Moment hierarchy for the spin-1/2 anisotropic XY model on the J₁–J₂–J₃ triangular lattice, J = (1, 1, 0.2), η = 0.25

Spins 1/2 with Pauli matrices X, Y, Z sit on the infinite J₁–J₂–J₃ triangular lattice. Its 2D cell has one site (A), and A(1,0) is A shifted by (1,0) cells. Each cell's nine bonds form three symmetry classes:
class 1, J₁ = 1: A–A(1,0), A–A(0,1), A–A(1,−1) (first neighbours, making a connected net)
class 2, J₂ = 1: A–A(1,1), A–A(2,−1), A–A(1,−2) (second neighbours, making separate nets)
class 3, J₃ = 0.2: A–A(2,0), A–A(0,2), A–A(2,−2) (third neighbours, making separate nets)
H = Σ J (XᵢXⱼ + η YᵢYⱼ) counts each bond once, with η = 0.25. Bound the ground-state energy per site, e.

Bounds and proved ranges are rounded outwards (lower ends down, upper ends up). Gaps and percentages come from the printed numbers.

Let x₁, x₂, x₃ be the means of ⟨XX⟩ over each class and y₁, y₂, y₃ those of ⟨YY⟩ over each class. Then e = 3x₁ + 3x₂ + 0.6 x₃ + 0.75 y₁ + 0.75 y₂ + 0.15 y₃. One bond splits into blocks with ZZ = −1 and 1, with levels −1.25, 1.25, −0.75, 0.75 in classes 1 and 2; −0.25, 0.25, −0.15, 0.15 in class 3. Term by term, e ≥ −6 × 1.25 − 3 × 0.25 = −8.2500.

Any state bounds e from above. These repeat a unit along the given cell vectors, perhaps with commuting or disjoint gates on top, so that interval arithmetic can evaluate them on the infinite lattice.
optimized unit | repeated by | e ≤
two unentangled spins | (1,0) (1,−2) | −1.4 + 10⁻⁶
two spins with 18 commuting gates exp(−iθSᶻSᶻ), one a bond, in local axes | (1,0) (1,−2) | −1.4329
one 16-site cluster | (4,−4) (1,3) | −1.4203
one 16-site cluster joined by four 4-site gates | (4,−4) (1,3) | −1.4274

The matrix ⟨P†Q⟩ over any list of operators is positive semidefinite in every state. A ground state averaged over symmetries keeps its energy, so entries can be equated under translations and 12 point operations, and many vanish or coincide by spin symmetries and time reversal. Optimizing over the remaining entries, or moments, is a semidefinite program, whose dual certificate is verified in interval arithmetic. The list is centred on A, with 1 included, and reach is the sum of an operator's sites' distances from the centre, in bonds. For example, with A, A(1,0), A(1,1), A(2,0) as sites 0 to 3, the matrix's real part includes
P \ Q | X₀ | X₁ | X₂ | iZ₀Y₂ | iZ₀Y₃
X₀ | 1 | x₁ | x₂ | y₂ | y₃
X₁ | x₁ | 1 | x₁ | 0 | 0
X₂ | x₂ | x₁ | 1 | −⟨Z₀Z₂⟩ | 0
iZ₀Y₂ | y₂ | 0 | −⟨Z₀Z₂⟩ | 1 | y₁
iZ₀Y₃ | y₃ | 0 | 0 | y₁ | 1

rung | operators added (how many) | moments | e ≥ | relative gap to −1.4329 | seconds
1 | X, Y, Z to reach 1 (57); H's own bond strings to reach 1 (36) | 24 | −1.7358 | 21% | <0.1
2 | X, Y, Z to reach 4 (651); H's own bond strings to reach 2 (198) | 673 | −1.6042 | 12% | 4
3 | other Pauli strings on bonds to reach 1 (126) | 873 | −1.5141 | 5.7% | 6
4 | other Pauli strings on bonds to reach 2 (693) | 2217 | −1.5130 | 5.6% | 21

Starting from rung 3's −1.5141, each group of operators is either dropped or extended by one shell:
operators | e ≥ if dropped | next reach (how many) | moments | e ≥ if extended
X, Y, Z | −1.5837 | not run | – | –
H's own bond strings | −1.6660 | not run | – | –
other Pauli strings on bonds | −1.6042 | 2 (693) | 2217 | −1.5130
Dropping H's own bond strings costs most, 0.1519 or 187% of that rung's gap.

Rung 4 raises the −8.2500 found by hand to −1.5130, with a separate certificate that isn't printed. So −1.5130 ≤ e ≤ −1.4329, which is 0.0329 to 0.1130 below the unentangled state's −1.4. Minimizing and maximizing a mean under rung 3 and e ≤ −1.4329 bounds it too.
symmetry-averaged mean | rung 4, uncertified | best trial state | proved range
x₁ | −0.223 | −0.326 | −0.332 to −0.090
x₂ | −0.331 | −0.327 | −0.334 to −0.283
x₃ | 0.494 | 0.975 | not run
y₁ | −0.091 | −0.036 | not run
y₂ | −0.111 | −0.042 | not run
y₃ | 0.035 | 0.004 | −0.169 to 0.314
XX on A–A(2,1) (2 steps) | −0.060 | not run | −0.330 to 0.225
XX on A–A(3,0) (2 steps) | 0.262 | not run | −0.332 to 0.800
XX on A–A(3,2) (3 steps) | 0.349 | not run | −0.332 to 0.526
XX on A–A(4,1) (3 steps) | −0.106 | not run | not run
XX on A–A(4,3) (4 steps) | 0.064 | not run | not run

At other values of η, rung 3 and a state with commuting gates, its repeating unit and angles chosen afresh for each row, give these bounds, beside some of the rung's uncertified means:
η | e ≥ | e ≤ | relative gap | y₁ | y₂ | y₃ | XX on A–A(2,1)
−0.35 | −2.5680 | −2.5304 | 1.5% | 0.91 | 0.91 | 0.90 | 0.02
−0.15 | −1.5817 | −1.4198 | 11% | 0.38 | 0.37 | 0.33 | 0.001
0.05 | −1.4129 | −1.4016 | 0.81% | −0.07 | −0.06 | 0.01 | −0.20
0.45 | −1.6431 | −1.4903 | 10% | −0.10 | −0.15 | 0.06 | −0.02
0.65 | −1.7965 | −1.5648 | 15% | −0.10 | −0.19 | 0.09 | 0.003
1.05 | −2.1704 | −1.8550 | 17% | −0.11 | −0.31 | 0.17 | 0.03